Casimir bounds for spins 1/2 on an 11-site fragment of the kagome lattice

All 11 sites have spin s = 1/2. H = Σ J Sᵢ·Sⱼ over 14 bonds:
J = 1 on 1–2, 2–3, 2–4, 3–4, 4–5, 4–6, 5–6, 6–8, 6–9, 7–8, 7–10, 8–9, 8–10, 10–11
Bound E₀, the lowest of its 2048 energies, by splitting H into solvable pieces.

Bounds are rounded outwards (lower ones down, upper ones up). Gaps, the slack and its shares come from the printed numbers.

If H is a sum of pieces, E₀ is at least the sum of their lowest eigenvalues. S(A) sums the spins on the sites A, so S(A)² = Σ s(s+1) + 2Σ Sᵢ·Sⱼ. Two such spins of sizes a and b, coupled to c (written a ⊗ b → c), have S(A)·S(B) = [c(c+1) − a(a+1) − b(b+1)]/2. Images are under (1 11)(2 10)(3 7)(4 8)(5 9).

Minimizing each bond, E₀ ≥ −14×(1/2)×(1/2 + 1) = −10.5. That would need S₄·S(2,3,5,6) = −4×0.75 = −3, below its minimum −1.5.

A star is a site with some of its neighbours. A linear program shares the couplings among stars:
  S₆·S(4,5,8,9) ≥ −(1/2)×(2 + 1) = −1.5
  S₄·S(2,3,5) ≥ −(1/2)×(3/2 + 1) = −1.25; likewise S₈·S(7,9,10)
  S₂·S(1,3) ≥ −(1/2)×(1 + 1) = −1; likewise S₁₀·S(7,11)
So E₀ ≥ −1.5 − 2×1.25 − 2×1 = −6. No weights do better: ⟨Sᵢ·Sⱼ⟩ = −0.75 on 1–2, 10–11; −0.25 on 2–3, 2–4, 4–6, 6–8, 7–10, 8–10; −0.5 on 3–4, 4–5, 5–6, 6–9, 7–8, 8–9 obeys all such inequalities at this energy. But it makes S(4,5,6)² = 2.25 + 2×(−2×0.5 − 0.25) = −0.25, below its minimum 0.75.

Adding triangles:
  0.5 S(2,3,4)² ≥ 0.5×(1/2)×(3/2) = 0.375; likewise S(7,8,10)²
  0.5 S(4,5,6)² ≥ 0.5×(1/2)×(3/2) = 0.375; likewise S(6,8,9)²
  S₁·S₂ ≥ −(1/2)×(1/2 + 1) = −0.75; likewise S₁₀·S₁₁
Subtract the squares' s(s+1) terms, 6×0.75 = 4.5. So E₀ ≥ 2×0.375 + 2×0.375 − 2×0.75 − 4.5 = −4.5.

Any state's mean energy bounds E₀ from above. A collinear state with 2, 6, 10 down frustrates 3–4, 4–5, 7–8, 8–9 and gives −10×0.25 + 4×0.25 = −1.5. In a coupled state Sᵢ acts as gᵢS(A) (projection theorem), with g = 1 at first. Joining A to B adds the energy K times the product S(A)·S(B), where K = Σ J gᵢgⱼ over the bonds between them:
  Align S(3,5) to 1: g = 1/2.
  S₇ with S₈, 1/2 ⊗ 1/2 → 0: product (0 − 0.75 − 0.75)/2 = −0.75, K = 1, energy −0.75.
  S₆ with S₉, 1/2 ⊗ 1/2 → 0: product (0 − 0.75 − 0.75)/2 = −0.75, K = 1, energy −0.75.
  S₁₀ with S₁₁, 1/2 ⊗ 1/2 → 0: product (0 − 0.75 − 0.75)/2 = −0.75, K = 1, energy −0.75.
  S₁ with S₂, 1/2 ⊗ 1/2 → 0: product (0 − 0.75 − 0.75)/2 = −0.75, K = 1, energy −0.75.
  S(3,5) with S₄, 1 ⊗ 1/2 → 1/2: product (0.75 − 2 − 0.75)/2 = −1, K = 2×1×(1/2) = 1, energy −1.
So E₀ ≤ −4×0.75 − 1 = −4, with S = 1/2 carried by S(3,4,5).

method | certified E₀ | relative gap to −4.2236
14 bonds | ≥ −10.5000 | 149%
+ 45 stars | ≥ −6.0000 | 42%
+ 4 triangles | ≥ −4.5000 | 6.5%
+ mixtures of S(A)², S(B)², S(A)·S(B) on pairs, ≤ 6 connected sites, stars or bicliques (0.1 s) | ≥ −4.4674 | 5.8%
SDP, ⟨O†O⟩ ≥ 0 for O linear in the spins (30 moments, <0.1 s) | ≥ −6.0001 | 42%
SDP, O quadratic (540 moments, 0.3 s) | ≥ −4.2556 | 0.76%
collinear | ≤ −1.5000 | 64%
coupled | ≤ −4.0000 | 5.3%
diagonalization (blocks ≤ 165, <0.1 s) | −4.2237 to −4.2236 | 0

Uncertified ⟨Sᵢ·Sⱼ⟩, averaged over images, in the ground state (coupled state in brackets): −0.726 (−0.750) on 1–2, −0.070 (0.000) on 2–3, −0.006 (0.000) on 2–4, −0.626 (−0.625) on 3–4, −0.237 (−0.250) on 4–5, 0.0005 (0.000) on 4–6, −0.447 (−0.375) on 5–6. The last split's slack, −4.2236 + 4.5 = 0.2764, divides among its pieces by how far their means in that state (from unrounded correlations) exceed their minima:
piece | mean | minimum | share with images
0.5 S(4,5,6)² | 0.4415 | 0.375 | 48%
0.5 S(2,3,4)² | 0.4223 | 0.375 | 34%
S₁·S₂ | −0.7256 | −0.75 | 18%

Diagonalization finds S = 1/2 for the ground state. It puts other total spins, led by 3/2, above −3.7784, so at least 0.4452 higher.